Casimir bounds for spins 1/2 on a polyhedron of 6 triangles, 3 quadrilaterals and 3 hexagons

All 14 sites have spin s = 1/2. H = Σ J Sᵢ·Sⱼ over 24 bonds:
J = 1 on the path 1–2–…–14, 1–6, 1–13, 2–13, 3–13, 4–14, 5–10, 7–13, 8–13, 9–13, 11–13, 12–14
Bound E₀, the lowest of its 16,384 energies, by splitting H into solvable pieces.

Bounds are rounded outwards (lower ones down, upper ones up). Gaps, the slack and its shares come from the printed numbers.

If H is a sum of pieces, E₀ is at least the sum of their lowest eigenvalues. S(A) sums the spins on the sites A, so S(A)² = Σ s(s+1) + 2Σ Sᵢ·Sⱼ. Two such spins of sizes a and b, coupled to c (written a ⊗ b → c), have S(A)·S(B) = [c(c+1) − a(a+1) − b(b+1)]/2. Images are under the 6 symmetries generated by (1 3)(4 6)(7 14)(8 12)(9 11) and (1 7)(2 8)(3 9)(4 10)(11 14).

Minimizing each bond, E₀ ≥ −24×(1/2)×(1/2 + 1) = −18. That would need S₁₃·S(1,2,3,7,8,9,11,12,14) = −9×0.75 = −6.75, below its minimum −2.75.

A star is a site with some of its neighbours. A linear program shares the couplings among stars:
  S₁₃·S(1,3,7,9,11,14) ≥ −(1/2)×(3 + 1) = −2
  S₂·S(1,3,13) ≥ −(1/2)×(3/2 + 1) = −1.25; likewise S₈·S(7,9,13) and S₁₂·S(11,13,14)
  S₄·S(3,5,14) ≥ −(1/2)×(3/2 + 1) = −1.25; likewise S₆·S(1,5,7) and S₁₀·S(5,9,11)
So E₀ ≥ −2 − 3×1.25 − 3×1.25 = −9.5. No weights do better: ⟨Sᵢ·Sⱼ⟩ = −0.5 on 1–2, 2–3, 7–8, 8–9, 11–12, 12–14; −5/12 on 1–6, 3–4, 4–5, 4–14, 5–6, 5–10, 6–7, 9–10, 10–11; −1/3 on 1–13, 3–13, 7–13, 9–13, 11–13, 13–14; −0.25 on 2–13, 8–13, 12–13 obeys all such inequalities at this energy. But it makes S(1,2,13)² = 2.25 + 2×(−0.5 − 1/3 − 0.25) = 1/12, below its minimum 0.75.

Adding triangles:
  0.5 S₁₃·S(1,3,7,9,11,14) ≥ −0.5×(1/2)×(3 + 1) = −1
  S₄·S(3,5,14) ≥ −(1/2)×(3/2 + 1) = −1.25; likewise S₆·S(1,5,7) and S₁₀·S(5,9,11)
  0.25 S(1,2,13)² ≥ 0.25×(1/2)×(3/2) = 0.1875; likewise S(2,3,13)², S(7,8,13)², S(8,9,13)², S(11,12,13)² and S(12,13,14)²
  0.5 S₂·S(1,3) ≥ −0.5×(1/2)×(1 + 1) = −0.5; likewise S₈·S(7,9) and S₁₂·S(11,14)
Pairs in several pieces get their full J: 2×0.5 = 1 on 1–2, 1–13, 2–13 (and pairs equivalent by symmetry). Subtract the squares' s(s+1) terms, 4.5×0.75 = 3.375. So E₀ ≥ −1 − 3×1.25 + 6×0.1875 − 3×0.5 − 3.375 = −8.5. Bicliques such as S(1,3)·S(2,13) gain nothing.

S(A)², S(B)² and S(A)·S(B) commute, so mixed pieces are solvable too, bonded or not:
  (3/4) S₁·S(2,6,13) + (1/8) S(2,6,13)² is least at 1/2 ⊗ 3/2 → 1: (3/4)×(−5/4) + (1/8)×(15/4) = −15/32 [6 images]
  (1/4) S₄·S(3,5,14) ≥ −(1/4)×(1/2)×(3/2 + 1) = −5/16; likewise S₆·S(1,5,7) and S₁₀·S(5,9,11)
  (3/4) S₅·S(4,6,10) ≥ −(3/4)×(1/2)×(3/2 + 1) = −15/16
  (1/8) S(1,2,13)² ≥ (1/8)×(1/2)×(3/2) = 3/32; likewise S(2,3,13)², S(7,8,13)², S(8,9,13)², S(11,12,13)² and S(12,13,14)²
  −(1/4) S₂·S₄ ≥ −(1/4)×(1/2)×(1/2) = −1/16; likewise S₂·S₆, S₄·S₁₂, S₆·S₈, S₈·S₁₀ and S₁₀·S₁₂
  −(1/2) S₄·S₁₃ ≥ −(1/2)×(1/2)×(1/2) = −1/8; likewise S₆·S₁₃ and S₁₀·S₁₃
Pairs in several pieces get their full J: 3/4 + 1/4 = 1 on 1–2, 1–6, 1–13, 4–5; 1/4 − 1/4 = 0 on 2–4; 4×1/4 = 1 on 2–13; 2×1/4 − 1/2 = 0 on 4–13 (and pairs equivalent by symmetry). Subtract the squares' s(s+1) terms, (9/2)×(3/4) = 27/8. So E₀ ≥ −6×15/32 − 3×5/16 − 15/16 + 6×3/32 − 6×1/16 − 3×1/8 − 27/8 = −33/4.

Any state's mean energy bounds E₀ from above. A collinear state with 2, 4, 6, 8, 10, 12, 13 down frustrates 2–13, 8–13, 12–13 and gives −21×0.25 + 3×0.25 = −4.5. In a coupled state Sᵢ acts as gᵢS(A) (projection theorem), with g = 1 at first. Joining A to B adds the energy K times the product S(A)·S(B), where K = Σ J gᵢgⱼ over the bonds between them:
  Align S(1,3) to 1: g = 1/2.
  Align S(4,6,10) to 3/2: g = 1/3.
  Align S(7,9) to 1: g = 1/2.
  Align S(11,14) to 1: g = 1/2.
  S(4,6,10) with S₅, 3/2 ⊗ 1/2 → 1: product (2 − 3.75 − 0.75)/2 = −1.25, K = 3×1×(1/3) = 1, energy −1.25; g scales by (3.75 − 1.25)/2 = 5/4 and −1/4.
  S(11,14) with S₁₂, 1 ⊗ 1/2 → 1/2: product (0.75 − 2 − 0.75)/2 = −1, K = 2×1×(1/2) = 1, energy −1; g scales by (2 − 1)/0.75 = 4/3 and −1/3.
  S(7,9) with S₈, 1 ⊗ 1/2 → 1/2: product (0.75 − 2 − 0.75)/2 = −1, K = 2×1×(1/2) = 1, energy −1; g scales by (2 − 1)/0.75 = 4/3 and −1/3.
  S(4,5,6,10) with S₁₃, 1 ⊗ 1/2 → 3/2: product (3.75 − 2 − 0.75)/2 = 0.5, K = 0, energy 0; g scales by (2 + 0.5)/3.75 = 2/3 and 1/3.
  S(4,5,6,10,13) with S(11,12,14), 3/2 ⊗ 1/2 → 1: product (2 − 3.75 − 0.75)/2 = −1.25, K = 2×1×(5/18)×(2/3) + 2×1×(1/3)×(2/3) + 1×(−1/3)×(1/3) = 19/27, energy −95/108; g scales by (3.75 − 1.25)/2 = 5/4 and −1/4.
  S(4,5,6,10…14) with S(7,8,9), 1 ⊗ 1/2 → 1/2: product (0.75 − 2 − 0.75)/2 = −1, K = 2×1×(25/72)×(2/3) + 2×1×(5/12)×(2/3) + 1×(−1/3)×(5/12) = 95/108, energy −95/108; g scales by (2 − 1)/0.75 = 4/3 and −1/3.
  S₂ with S(4…14), 1/2 ⊗ 1/2 → 1: product (2 − 0.75 − 0.75)/2 = 0.25, K = 1×(5/9) = 5/9, energy 5/36; g scales by 1/2 and 1/2.
  S(1,3) with S(2,4…14), 1 ⊗ 1 → 0: product (0 − 2 − 2)/2 = −2, K = 2×1×(1/2)×(1/2) + 2×1×(25/108)×(1/2) + 2×1×(5/18)×(1/2) = 109/108, energy −109/54.
So E₀ ≤ −1.25 − 2×1 − 2×95/108 + 5/36 − 109/54 = −62/9, with S = 0.

method | certified E₀ | relative gap to −7.3589
24 bonds | ≥ −18.0000 | 145%
+ 554 stars | ≥ −9.5000 | 29%
+ 6 triangles | ≥ −8.5000 | 16%
+ 6 bicliques | ≥ −8.5000 | 16%
25 pieces as above | ≥ −8.2500 | 12%
best mixed pieces found on pairs, ≤ 6 connected sites, stars or bicliques (0.3 s) | ≥ −8.2035 | 11%
SDP, ⟨O†O⟩ ≥ 0 for O linear in the spins (21 moments, <0.1 s) | ≥ −13.5001 | 83%
SDP, O quadratic (553 moments, 0.8 s) | ≥ −7.4407 | 1.1%
collinear | ≤ −4.5000 | 39%
coupled | ≤ −6.8888 | 6.4%
diagonalization (blocks ≤ 1001, 1 s) | −7.3590 to −7.3589 | 0

Uncertified ⟨Sᵢ·Sⱼ⟩, averaged over images, in the ground state (coupled state in brackets): −0.473 (−0.500) on 1–2, −0.367 (−0.231) on 1–6, −0.291 (−0.278) on 1–13, 0.185 (0.139) on 2–13, −0.375 (−0.417) on 4–5. The last split's slack, −7.3589 + 8.25 = 0.8911, divides among its pieces by how far their means in that state (from unrounded correlations) exceed their minima:
piece | mean | minimum | share with images
0.75 S₁·S(2,6,13) + 0.125 S(2,6,13)² | −0.424 | −15/32 | 30%
0.125 S(1,2,13)² | 0.1365 | 3/32 | 29%
0.25 S₄·S(3,5,14) | −0.277 | −0.3125 | 12%
−0.25 S₂·S₄ | −0.046 | −0.0625 | 11%
0.75 S₅·S(4,6,10) | −0.845 | −0.9375 | 10%
−0.5 S₄·S₁₃ | −0.102 | −0.125 | 8%

Diagonalization finds S = 0 for the ground state. It puts other total spins, led by 1, above −6.9352, so at least 0.4237 higher.